Cutting a 12-site piece of the triangular lattice into fragments: lower bounds in the attractive Hubbard model

The sites, with one orbital each, lie on a triangular grid:

     1       2   3
   4   5       6
 7   8   9  10  11
      12

The 18 nearest-neighbour bonds are 2–3, 4–5, 7–8–9–10–11, 1–4, 1–5, 2–6, 3–6, 4–7, 4–8, 5–8, 5–9, 6–10, 6–11, 8–12 and 9–12. The Hamiltonian is H = −t Σ hᵢⱼ + U Σ nᵢ↑nᵢ↓, where hᵢⱼ = Σσ (c†ᵢσ cⱼσ + h.c.) hops along a bond. Here t = 1 and U = −4, so energies are in units of t.

We bound E₀, the lowest energy of this finite lattice model with eight electrons, using interacting pieces of at most six sites.

Bounds are rounded outwards (lower ones down, upper ones up, after a tiny safety margin that can shift even round values). Gaps and percentages come from the printed numbers.

From above, the best determinant found gives −23.237 and a Lanczos vector of spin 0 over 245,025 determinants gives E₀ ≤ −25.046, with a hopping energy of −14.6. For a lower bound, put xᵢ = nᵢ − 1 and qᵢ = xᵢ²/2. Since Σxᵢ = −4, the on-site terms equal −4Σqᵢ + 8, and any multiple μ(Σxᵢ + 4) can be subtracted. If H is cut into pieces, E₀ is at least the sum of their lowest eigenvalues, each taken over all electron numbers N and spins S (Anderson's bound).

Start with the bonds. Each term is shared equally among those of the 18 pieces that contain it. Here μ = −1.8, which leaves a constant of 15.2. Like pieces share a row.

piece | how many | N, S | energy ≥
−h₁₄ − 2q₁ − q₄ + 0.9x₁ + 0.45x₄ | 7 | 2, 0 | −2.980
−h₂₃ − 2(q₂ + q₃) + 0.9(x₂ + x₃) | 1 | 0, 0 | −3.801
−h₄₅ − (q₄ + q₅) + 0.45(x₄ + x₅) | 2 | 2, 0 | −2.562
−h₄₈ − q₄ − 0.8q₈ + 0.45x₄ + 0.36x₈ | 3 | 2, 0 | −2.504
−h₆,₁₀ − q₆ − (4/3)q₁₀ + 0.45x₆ + 0.6x₁₀ | 2 | 2, 0 | −2.677
−h₇₈ − 2q₇ − 0.8q₈ + 0.9x₇ + 0.36x₈ | 2 | 2, 0 | −2.947
−h₁₀,₁₁ − (4/3)q₁₀ − 2q₁₁ + 0.6x₁₀ + 0.9x₁₁ | 1 | 0, 0 | −3.167

So E₀ ≥ 15.2 − 7×2.980 − 3.801 − 2×2.562 − 3×2.504 − 2×2.677 − 2×2.947 − 3.167 = −36.512. The pieces' ground states disagree: ⟨q₁₀⟩ is 0.322 in {6, 10} but 0.500 in {10, 11} (the symmetry-averaged trial state has 0.372). Moving a little of a term to the piece where it contributes the higher energy raises the sum.

The next table tunes the shares, then adds a free-electron piece that spans the whole graph (its minimum is −Σ|one-electron levels|), and then lets overlapping pieces trade terms Sᵢ·Sⱼ, xᵢxⱼ and longer hops that cancel in the sum. Each entry has its own tuned μ. A piece that lies inside a larger one is dropped. A linking piece is a bond that those rings miss, with its neighbours if that makes at most six.

pieces | how many | sites in each | equal | tuned | free piece | trades | gap/hopping energy | seconds
bonds | 18 | 2 | −36.28 | −34.98 | −30.00 | −30.00 | 34% | 2.8
stars (a site and its neighbours) | 6 | 4–6 | −27.05 | −25.80 | −25.80 | −25.68 | 4.3% | 8.7
connected triples | 29 | 3 | −33.22 | −31.13 | −28.70 | −27.57 | 17% | 12
triangles with linking pieces | 8 | 2–3 | −31.81 | −31.46 | −28.81 | −28.81 | 26% | 1
connected sets of four | 42 | 4 | −30.58 | −27.36 | −27.16 | −26.59 | 11% | 41
fused triangles (joined in pairs where they share a bond) with linking pieces | 7 | 2–4 | −29.89 | −29.07 | −27.94 | −27.70 | 18% | 1.0

For the stars, the three steps remove 62%, 0% and 6% of the equal shares' gap.

Here is a whole certificate on the stars, with the shares from the column “tuned” rounded. Here μ = −0.27, which leaves a constant of 9.08. A piece's slack is its mean in the trial state less its bound.

piece | copies | N, S | energy ≥ | slack
−0.85h₁₄ − 0.56h₁₅ − 0.41h₄₅ − 0.81h₄₇ − 0.32h₄₈ − 0.34h₅₈ − 0.28h₇₈ − 2.9q₁ − 3.36q₄ − 1.08q₅ − 2.43q₇ + 0.3q₈ + 0.18x₁ + 0.14x₄ + 0.09x₅ + 0.13x₇ | 1 | 2, 0 | −6.805 | 0.091
−0.15h₁₄ − 0.44h₁₅ − 0.21h₄₅ − 0.11h₄₈ − 0.16h₅₈ − 0.24h₅₉ − 0.04h₈₉ − 1.1q₁ − 0.37q₄ − 1.88q₅ − 0.01q₈ + 0.04q₉ + 0.09x₁ + 0.16x₅ − 0.02x₈ + 0.02x₉ | 1 | 4, 0 | −2.471 | 0.099
−(h₂₃ + h₂₆ + h₃₆) − 0.56h₆,₁₀ − 0.88h₆,₁₁ − 0.13h₁₀,₁₁ − 4(q₂ + q₃) − 4.09q₆ + 0.21q₁₀ − 1.78q₁₁ + 0.27(x₂ + x₃) + 0.29x₆ + 0.1x₁₀ + 0.21x₁₁ | 1 | 3, 1/2 | −9.798 | 0.051
−0.38h₄₅ − 0.19h₄₇ − 0.57h₄₈ − 0.47h₅₈ − 0.43h₅₉ − 0.72h₇₈ − 0.62h₈₉ − 0.88h₈,₁₂ − 0.41h₉,₁₂ − 0.27q₄ − 1.06q₅ − 1.57q₇ − 4.22q₈ − 0.85q₉ − 2.33q₁₂ + 0.13x₄ + 0.03x₅ + 0.14x₇ + 0.3x₈ + 0.07x₉ + 0.26x₁₂ | 1 | 4, 0 | −7.881 | 0.201
−0.03h₅₈ − 0.33h₅₉ − 0.34h₈₉ − 0.12h₈,₁₂ − 0.43h₉,₁₀ − 0.59h₉,₁₂ + 0.02q₅ − 0.07q₈ − 3.02q₉ − 0.01q₁₀ − 1.67q₁₂ − 0.01(x₅ + x₈) + 0.15x₉ + 0.03x₁₀ + 0.01x₁₂ | 1 | 5, 1/2 | −3.425 | 0.166
−0.44h₆,₁₀ − 0.12h₆,₁₁ − 0.57h₉,₁₀ − 0.87h₁₀,₁₁ + 0.09q₆ − 0.17q₉ − 4.2q₁₀ − 2.22q₁₁ − 0.02x₆ + 0.03x₉ + 0.14x₁₀ + 0.06x₁₁ | 1 | 4, 0 | −4.510 | 0.155

So E₀ ≥ 9.08 − 6.805 − 2.471 − 9.798 − 7.881 − 3.425 − 4.510 = −25.810. The slacks add up to 0.763, which is this certificate's gap up to rounding, and 26% of that lies in the piece on {4, 5, 7, 8, 9, 12}. The best entry in the table of all the cuts gives −25.68 ≤ E₀ ≤ −25.046.